Temple's inequality for a quadratic-plus-quartic potential in three dimensions

(a) A particle in three dimensions has H = −∇² + V with V = r⁴ − r²/2 (ħ²/2m = 1). E₀ is its lowest energy with angular momentum ℓ = 1. Enclose E₀ from the mean and variance of H in simple states, with a proved bound on the next level.
(b) As in (a), with ℓ = 2.

Bounds are rounded outwards (lower ones down, upper ones up), and energy variances are rounded up. Gaps and percentages come from the rounded numbers as printed.

(a) Writing ψ = rYf(r), with Y a spherical harmonic, makes f a radial function in 5 dimensions, with ∇²f = f″ + 4f′/r and weight r⁴.

Let E₁ be the next level in this sector. The harmonic potential V₀ = 4r² has levels eₙ = 2(4n + 5). Since
  V − V₀ + 41/8 = r⁴ − 9r²/2 + 41/8 = (r² − 9/4)² + 1/16 ≥ 0
min–max gives E₁ ≥ 18 − 41/8 = 103/8.

If E₁ ≥ ρ, then (H − E₀)(H − ρ) ≥ 0, so a state of mean energy η < ρ and variance σ² gives Temple's bounds η − σ²/(ρ − η) ≤ E₀ ≤ η. Take ρ = 103/8.

For f = φ = e^(−r²), (H − 10)f = (r⁴ − 9r²/2)φ. Averaging over the normalized φ², ⟨rⁿ⁺²⟩/⟨rⁿ⟩ = (n + 5)/4, so ⟨r²⟩ = 5/4, ⟨r⁴⟩ = 35/16, ⟨r⁶⟩ = 315/64 and ⟨r⁸⟩ = 3465/256. Then
  (f, (H − 10)f) = ⟨r⁴ − 9r²/2⟩ = 35/16 − 45/8 = −55/16
  ‖(H − 10)f‖² = ⟨r⁸ − 9r⁶ + 81r⁴/4⟩ = 3465/256 − 2835/64 + 2835/64 = 3465/256
so η = 10 − 55/16 = 105/16 and σ² = 3465/256 − (55/16)² = 55/32. Thus E₀ ≥ 105/16 − (55/32)/(103/8 − 105/16) = 10165/1616 > 6.290.

For f = (1 + r²)φ with φ = e^(−5r²/4), (H − 6)f = (r⁶ − 23r⁴/4 + 39r²/4 − 7/2)φ. Averaging over the normalized φ², ⟨rⁿ⁺²⟩/⟨rⁿ⟩ = (n + 5)/5, so ⟨r²⟩ = 1, ⟨r⁴⟩ = 7/5, ⟨r⁶⟩ = 63/25, ⟨r⁸⟩ = 693/125, ⟨r¹⁰⟩ = 9009/625 and ⟨r¹²⟩ = 27027/625. Then
  ‖f‖² = ⟨r⁴ + 2r² + 1⟩ = 7/5 + 2 + 1 = 22/5
  (f, (H − 6)f) = ⟨r⁸ − 19r⁶/4 + 4r⁴ + 25r²/4 − 7/2⟩ = 693/125 − 1197/100 + 28/5 + 25/4 − 7/2 = 481/250
  ‖(H − 6)f‖² = ⟨r¹² − 23r¹⁰/2 + 841r⁸/16 − 953r⁶/8 + 2165r⁴/16 − 273r²/4 + 49/4⟩ = 27027/625 − 207207/1250 + 582813/2000 − 60039/200 + 3031/16 − 273/4 + 49/4 = 10633/5000
so η = 6 + (481/250)/(22/5) = 7081/1100 and σ² = (10633/5000)/(22/5) − (481/1100)² < 0.293. Thus E₀ ≥ 7081/1100 − 0.293/(103/8 − 7081/1100) > 6.391.

So 6.391 ≤ E₀ ≤ 6.438, a gap of 0.72% of the height above the bottom of the well (6.49). Numerically (uncertified) E₀ ≈ 6.4246. On the same scale the lower bounds 6.290 and 6.391 miss it by 2.1% and 0.52%, and the upper bounds 6.563 and 6.438 by 2.1% and 0.21%. By Eckart's inequality the last state has a squared overlap of at least (ρ − η)/(ρ − E₀) ≥ (14163/2200)/(103/8 − 6.391) ≥ 0.9928 with the true one.

(b) Writing ψ = r²Yf(r), with Y a spherical harmonic, makes f a radial function in 7 dimensions, with ∇²f = f″ + 6f′/r and weight r⁶.

The harmonic potential V₀ = 4r² has levels eₙ = 2(4n + 7). Since
  V − V₀ + 41/8 = r⁴ − 9r²/2 + 41/8 = (r² − 9/4)² + 1/16 ≥ 0
min–max gives E₁ ≥ 22 − 41/8 = 135/8.

Take ρ = 135/8.

For f = φ = e^(−r²), (H − 14)f = (r⁴ − 9r²/2)φ. Averaging over the normalized φ², ⟨rⁿ⁺²⟩/⟨rⁿ⟩ = (n + 7)/4, so ⟨r²⟩ = 7/4, ⟨r⁴⟩ = 63/16, ⟨r⁶⟩ = 693/64 and ⟨r⁸⟩ = 9009/256. Then
  (f, (H − 14)f) = ⟨r⁴ − 9r²/2⟩ = 63/16 − 63/8 = −63/16
  ‖(H − 14)f‖² = ⟨r⁸ − 9r⁶ + 81r⁴/4⟩ = 9009/256 − 6237/64 + 5103/64 = 4473/256
so η = 14 − 63/16 = 161/16 and σ² = 4473/256 − (63/16)² = 63/32. Thus E₀ ≥ 161/16 − (63/32)/(135/8 − 161/16) = 17045/1744 > 9.773.

So 9.773 ≤ E₀ ≤ 10.063, a gap of 2.9% of the height above the bottom of the well (10.0). Numerically (uncertified) E₀ ≈ 9.9696. On the same scale the lower bound misses it by 2.0%, and the upper by 0.93%. By Eckart's inequality this state has a squared overlap of at least (ρ − η)/(ρ − E₀) ≥ (109/16)/(135/8 − 9.773) ≥ 0.959 with the true one.